Diffusion coefficient of an exclusion process with neighbour-dependent hopping

Each site of an infinite chain is empty (0) or holds a particle (1). Strings of adjacent sites change at these rates:
0100 ⇌ 0010: 2 both ways
0101 ⇌ 0011: 1 both ways
1100 ⇌ 1010: 1 both ways
1101 ⇌ 1011: 2 both ways
In equilibrium the sites are independent, and 0, 1 have probabilities 3/4, 1/4. Particles are conserved, so there is no gap: if nothing else is conserved, hydrodynamics predicts that a wave of small wave number k relaxes at the rate Dk². Bound the Green–Kubo coefficient D.

Bounds are rounded outwards (lower ones down, upper ones up). Percentages come from the printed bounds, and the one after “at least” is rounded down.

The density is 1/4, and the particle number's variance per site is χ = 3/16. By the Varadhan–Spohn formula, Dχ is the infimum of ΣPc(d + δG)². The sum is over the forward moves, of probability P, rate c and particle displacement d, and δG is the change in any weighted count G of local patterns. G = 0 gives Dχ ≤ (27/256)(2) + (9/256) + (9/256) + (3/256)(2) = 39/128, so D ≤ 13/8.

Upper bounds. Let N count a pattern, with * for any site. Scaling one count optimally removes b²/A, where b = ΣPc·d·δG and A = ΣPc·δG². For G = N(1*11) − N(11*1), the flux Pc, in units of 1/32768, splits by (d, δG) as (1, −1): 945, (1, 0): 7500, (1, 1): 1269, (1, 2): 270. The distinct gains from a pattern of up to 4 sites that contains no 0, alone or less its mirror image:
G | b | A | D ≤
N(1*11) | 27/2048 | 369/8192 | 1.605
N(1*11) − N(11*1) | 27/1024 | 0.1005 | 1.589

Lower bounds. Take other reversible rates a, of either sign, on the same moves, such that forward minus backward rates in a window equal h(window less its last site) − h(window less its first). Then ΣPa·δG = 0 for every G, and Cauchy–Schwarz gives Dχ ≥ (ΣPad)²/Σ(Pa²/c).
With each rule padded to 4 sites, take a = 3 for 0100→0010, 2 for 0101→0011, 2 for 1100→1010, 1 for 1101→1011. Then h = 3[*1*] − [*11] + [1*1] − [11*], where brackets test a pattern. So Dχ ≥ (15/32)²/(195/256), and D ≥ 20/13.
With each rule padded to 6 sites, take a = 12 for 001000→000100, 11 for 001001→000101, 11 for 101000→100100, 10 for 101001→100101, 7 for 001010→000110, 9 for 001011→000111, 6 for 101010→100110, 8 for 101011→100111, 7 for 011000→010100, 6 for 011001→010101, 9 for 111000→110100, 8 for 111001→110101, 5 for 011010→010110, 7 for 011011→010111, 7 for 111010→110110, 9 for 111011→110111. Then h = 12[**1**] − [**1*1] − 5[**11*] + 3[**111] + [*1**1] + 4[*1*1*] − 3[*1*11] − 5[*11**] + 3[*111*] + [1**1*] − [1*1**] − 3[11*1*] + 3[111**]. So Dχ ≥ (459/256)²/(44955/4096), and D ≥ 289/185.

Optimizing over all patterns, or all such rates, within a window:
sites | independent choices of a | D ≥ | D ≤ | seconds
2 | – | – | 1.625 | <0.01
3 | – | – | 1.625 | <0.01
4 | 2 | 1.538 | 1.5882 | <0.01
5 | – | – | 1.5846 | 0.01
6 | 4 | 1.5625 | 1.5835 | 0.02
7 | – | – | 1.5832 | 0.2
8 | 10 | 1.5793 | 1.5831 | 0.8
10 | 32 | 1.5817 | – | 1

So 1.5817 ≤ D ≤ 1.5831, a width of 0.088% of the upper bound. The uncorrelated estimate G = 0 is too high by at least 2.6%. With the same rates at other densities (a on 8 sites, G on 7):
density | bound from G = 0 | D ≥ | D ≤
1/28 | 1.932 | 1.929 | 1.930
1/10 | 1.820 | 1.809 | 1.811
1/2 | 1.500 | 1.416 | 1.424
3/4 | 1.625 | 1.579 | 1.584